Heat-bath dynamics of the paths of a 3-state Markov chain

A doubly infinite sequence of the letters a, b, c is a stationary Markov chain, whose transition matrix is [[4,2,0], [3,2,1], [2,3,1]]/6. At rate 1 each site is redrawn given all the others. Bound the generator's gap Δ in equilibrium.

All bounds are rounded outwards (lower ones down, upper ones up). The percentage width comes from the printed bounds, as does the percentage after “at least”, which is rounded down.

Minus the generator is H = Σhᵢ, with projectors hᵢ = 1 − (conditional average over site i). In each context, with a dot for that site, the odds of a:b:c are
8:3:0 in a·a
2:1:0 in a·b
6:3:1 in b·a
6:4:3 in b·b
0:2:1 in b·c
8:9:2 in c·a
4:6:3 in c·b
0:3:1 in c·c
Elsewhere its value is forced.
The moves connect all fillings of 2 or more sites, so only constants are invariant.

Path coupling gives Δ ≥ κ if a one-site difference between two copies always heals faster, by κ, than it spreads. The same update rule extends to forbidden configurations, so the copies may pass through those. The difference heals at rate 1, and spreads at the total variation by which it shifts a neighbour's law. When the site beyond is a, b, c, that is:
difference | left | right | worst total
a/b | 2/33, 9/65, 31/247 | 7/55, 3/13, 1/3 | 92/195
a/c | 8/11, 3/5, 8/19 | 64/209, 14/39, 1/4 | 466/429
b/c | 2/3, 6/13, 4/13 | 17/95, 2/13, 1/12 | 241/285
So κ = 1 − 466/429 = −37/429, which fails.

H² is H plus anticommutators, and only nearby ones can be negative. They obey {hᵢ,hⱼ} ≥ −c(hᵢ + hⱼ), with c the largest canonical correlation below 1 between the two sites, given the rest. The leading cases, one for each nonzero value:
context | joint weights | c²
a··a | [[16,6,0], [6,3,1], [0,0,0]] | 9/121
a··b | [[16,8,0], [6,4,3], [0,0,0]] | 0.166
a··c | [[0,4,0], [0,2,1], [0,0,0]] | 4²/(4·3·6·1) = 2/9
b··a | [[48,18,0], [24,12,4], [8,9,2]] | 407550x² − 35749x + 324 = 0, x = 0.0775
b··b | [[24,12,0], [12,8,6], [4,6,3]] | 10985x² − 1703x + 18 = 0, x = 0.144
b··c | [[0,6,0], [0,4,2], [0,3,1]] | 17/117
c··a | [[32,12,0], [36,18,6], [8,9,2]] | 0.0567
c··b | [[16,8,0], [18,12,9], [4,6,3]] | 125229x² − 14222x + 162 = 0, x = 0.101
c··c | [[0,4,0], [0,6,3], [0,3,1]] | 21/208
So c ≤ 0.472: H² ≥ (1 − 2c)H gives Δ ≥ 0.056.

The transfer matrix on a, b, c is [[4,2,0], [3,2,1], [2,3,1]]/6. From (x − 1)(36x² − 6x − 1) = 0 its top eigenvalue is 1, with left vector (17, 10, 2) and right (1, 1, 1). So P(aa) = 34/87, P(ab) = 17/87, P(ba) = 5/29, P(bb) = 10/87, P(bc) = 5/87, P(ca) = 2/87, P(cb) = 1/29, P(cc) = 1/87.

Upper bounds. A test function Σₓe^(ikx)uₓ gives Δ ≤ f/S, its Dirichlet form over its variance, per site. Below, [w] is 1 where the string w occurs and 0 elsewhere. For u = [a] − [c] at k = 0, f sums probability × rate × |change|² over one direction of each move that contributes: a(b→a)a 17/174 × 8/11 × 1; a(b→a)b 17/261 × 2/3 × 1; b(b→a)a 5/87 × 3/5 × 1; b(b→a)b 10/261 × 6/13 × 1; b(c→a)a 5/261 × 3/5 × 4; b(c→a)b 5/174 × 6/13 × 4; b(c→b)a 5/261 × 3/10 × 1; b(c→b)b 5/174 × 4/13 × 1; b(c→b)c 5/522 × 2/3 × 1; c(b→a)a 1/58 × 8/19 × 1; c(b→a)b 1/87 × 4/13 × 1; c(c→a)a 1/261 × 8/19 × 4; c(c→a)b 1/174 × 4/13 × 4; c(c→b)a 1/261 × 9/19 × 1; c(c→b)b 1/174 × 6/13 × 1; c(c→b)c 1/522 × 3/4 × 1. S is the Fourier sum of the covariances at all distances, and both come from unrounded values. The best few distinct bounds from each length of string, with k the best multiple of π/2 or π/3 for each u:
u | mean | covariance at distance 0, 1, … | k | S | f | Δ ≤
[a] | 17/29 | 204/841, 119/2523, 221/15138 | 0 | 0.3764 | 0.2056 | 0.547
[c] | 2/29 | 54/841, 17/2523, 22/7569 | 0 | 0.0854 | 0.0550 | 0.645
[a] − [b] | 7/29 | 734/841, 67/841, 284/7569 | 0 | 1.13 | 0.765 | 0.677
[a] − [c] | 15/29 | 326/841, 94/841, 445/15138 | 0 | 0.69187 | 0.31687 | 0.458
[aa] | 34/87 | 1802/7569, 272/2523, 476/22707 | 0 | 0.5132 | 0.3825 | 0.746
[bc] | 5/87 | 410/7569, −25/7569, 5/3364 | 0 | 0.0510 | 123/3016 | 0.800
[aaa] | 68/261 | 0.193, 0.106, 0.0479 | 0 | 0.5265 | 0.4840 | 0.920
[abc] | 17/522 | 0.0315, −0.00106, −0.00106 | π | 0.0323 | 0.0367 | 1.14
Optimizing u on 2, 3, 4, 5, 6 sites (5, 13, 34, 89, 233 parameters, 0.4 s) gives Δ ≤ 0.4526, 0.4493, 0.4491, 0.4491, 0.4491 at k = 0.

Lower bounds. Let εₘ be the least nonzero level of m consecutive terms with the worst fixed boundary. Terms more than 1 apart commute, so their products are ≥ 0, and ‖h‖ ≤ 1. Squaring the block and adding its translates, as Knabe did, then gives Δ ≥ (mεₘ − 1)/(m − 1). Gosset and Mozgunov's weights j(m + 1 − j) on the terms give (28/27)(ε₆ − 3/28) at m = 6. A semidefinite program also finds a γ for which H² − γH splits into positive m-term pieces and positive distant products, so Δ ≥ γ.
m | largest matrix | εₘ ≥ | that boundary | Knabe | Gosset–Mozgunov | unknowns in the program | γ | seconds
2 | 8 | 0.5285 | a…c | 0.057 | 0.057 | 16 | 0.386 | 0.05
3 | 21 | 0.5176 | b…c | 0.2764 | 0.302 | 155 | 0.4427 | 0.1
4 | 55 | 0.4848 | b…c | 0.313 | 0.339 | 1180 | 0.4479 | 0.9
5 | 144 | 0.4697 | b…c | 0.337 | 0.357 | – | not run | 0.06
6 | 377 | 0.4623 | b…c | 0.354 | 0.368 | – | not run | 0.4

So 0.4479 ≤ Δ ≤ 0.4491, a width of 0.27% of the upper bound. The level ε₆ exceeds Δ by at least 2.9%.